Ground-state bootstrap of two coupled Kerr oscillators with three-photon driving

Bosonic modes a and b have, with no cut-off on the number of quanta,
  H = a†²a² + a†a − 0.25(a†³ + a³) + b†²b² + b†b − 0.25(b†³ + b³) + 0.5(a†b + b†a).
Bound its lowest eigenvalue E₀ on both sides.

Bounds, including derived ones, are rounded outwards (lower ones down, upper ones up). Widths and growth factors come from the printed numbers, and keep two significant digits.

H conserves a†a + b†b modulo 3. Means are taken in a ground state, averaged over all phase rotations that fix H, (a, b) → (b, a) and complex conjugation, so they are real. The equations of motion are
  [a, H] = 2a†a² − 0.75a†² + a + 0.5b
  [b, H] = 2b†b² − 0.75b†² + 0.5a + b
Stationarity, ⟨[O, H]⟩ = 0, gives
  O = a³: 6⟨a†a⁴⟩ − 2.25⟨a†²a²⟩ + 9⟨a³⟩ + 1.5⟨a²b⟩ − 4.5⟨a†a⟩ − 1.5 = 0
  O = b³: 6⟨b†b⁴⟩ − 2.25⟨b†²b²⟩ + 1.5⟨ab²⟩ + 9⟨b³⟩ − 4.5⟨b†b⟩ − 1.5 = 0
No operator lowers the ground energy, so ⟨O†[H, O]⟩ ≥ 0:
  O = a: −2⟨a†²a²⟩ + 0.75⟨a³⟩ − ⟨a†a⟩ − 0.5⟨b†a⟩ ≥ 0
  O = a†: 2⟨a†²a²⟩ − 0.75⟨a³⟩ + 5⟨a†a⟩ + 0.5⟨b†a⟩ + 1 ≥ 0
  O = a†a: 2.25⟨a³⟩ − 0.5⟨b†a⟩ ≥ 0
  O = a†b: 2⟨a†²b†a²b⟩ − 2⟨a†b†²ab²⟩ − 0.75⟨b†a³b⟩ + 0.75⟨a†ab³⟩ − 0.5⟨a†b†a²⟩ + 4⟨a†b†ab⟩ + 0.5⟨b†²ab⟩ − 2⟨b†²b²⟩ + 0.75⟨b³⟩ − 0.5⟨b†a⟩ ≥ 0

For a short certificate, H equals −0.08858 + Σ v†Gv, where the positive pivots of G's Gaussian elimination show that it is a sum of squares:
  v = (b², a², b†, a†), G = [0.99403, −0.001516, −0.17635, 0.03013; −0.001516, 0.99403, 0.03013, −0.17635; −0.17635, 0.03013, 0.03235, −0.0106; 0.03013, −0.17635, −0.0106, 0.03235], pivots ≈ 0.99, 0.99, 1.7×10⁻⁴, 1.6×10⁻⁴
    v†Gv = 0.99403a†²a² − 0.001516(a†²b² + b†²a²) + 0.99403b†²b² − 0.17635(a†³ + a³) + 0.03013(a†²b† + a²b) + 0.03013(a†b†² + ab²) − 0.17635(b†³ + b³) + 0.03235a†a − 0.0106(a†b + b†a) + 0.03235b†b + 0.0647
  v = (b†², a†², b, a), G = [0.00597, 0.001516, −0.07365, −0.03013; 0.001516, 0.00597, −0.03013, −0.07365; −0.07365, −0.03013, 0.94377, 0.5106; −0.03013, −0.07365, 0.5106, 0.94377], pivots ≈ 0.0060, 0.0056, 0.012, 0.011
    v†Gv = 0.00597a†²a² + 0.001516(a†²b² + b†²a²) + 0.00597b†²b² − 0.07365(a†³ + a³) − 0.03013(a†²b† + a²b) − 0.03013(a†b†² + ab²) − 0.07365(b†³ + b³) + 0.96765a†a + 0.5106(a†b + b†a) + 0.96765b†b + 0.02388
So E₀ ≥ −0.08858.

By themselves, squares O†O with O above degree 2 add nothing, since their leading terms can't cancel. They count in the rows that impose both ⟨O†O⟩ ≥ 0 and ⟨O†[H, O]⟩ ≥ 0. The table has the least and greatest ⟨H⟩ that the constraints allow, for all O up to a degree, from exactly checked semidefinite duals. The width between them is relative to 0.0862, the best upper bound's gain over the best coherent state, whose energy is about 0.

constraints | free moments | lower | upper | width | seconds
squares only | 8 | −0.08664 | none | — | 0.05
both, degree 2 | 14 | −0.08664 | −0.0570 | 0.34 | 0.1
both, degree 3 | 32 | −0.08634 | −0.0757 | 0.12 | 0.3
both, degree 4 | 57 | −0.08620112 | −0.08620049 | 7.3×10⁻⁶ | 1
both, degree 5 | 85 | −0.0862010151 | −0.0862010150 | 1.2×10⁻⁹ | 5

A trial state with 30 oscillator states a mode gives E₀ ≤ −0.0862010150. With constraints left out at degree 4, each bound's distance from the opposite end of the best interval, [−0.0862010151, −0.0862010150], grows by the factor in brackets:

restriction | lower | upper
O above degree 2 only annihilates | −0.08661 (×3900) | −0.0749 (×22000)
O above degree 2 has at most one creation operator | −0.0862053 (×41) | −0.086182 (×36)
no O above degree 2 mixes modes | −0.086215 (×130) | −0.08586 (×650)
⟨O†[H, O]⟩ ≥ 0 only to degree 3, stationarity kept | −0.08620136 (×3.3) | −0.0861998 (×2.3)
⟨O†O⟩ only to degree 3 | −0.086243 (×400) | −0.08604 (×310)

With ⟨H⟩ at most the trial state's energy, the constraints bound other means, beside uncertified values.

mean of | certified at degree 4 | an optimum with squares only
a†a | [0.01530, 0.01531] | 0.015
a†²a² | [0.03072, 0.03073] | 0.031
a†b + b†a | [−0.004761, −0.004758] | −0.0049
a†b†ab | [0.0007021, 0.0007034] | 0.047

The vacuum gives E₀ ≤ 0. On the Fock states |0, 0⟩, |0, 3⟩, |1, 2⟩, |2, 1⟩, |3, 0⟩,
  H = [0, −0.25√6, 0, 0, −0.25√6; −0.25√6, 9, 0.5√3, 0, 0; 0, 0.5√3, 5, 1, 0; 0, 0, 1, 5, 0.5√3; −0.25√6, 0, 0, 0.5√3, 9],
and the vector (1, 0.07, −0.01, −0.01, 0.07) gives E₀ ≤ −0.0836. The covariance of a†a and b†b is positive, in [0.0004677, 0.0004694].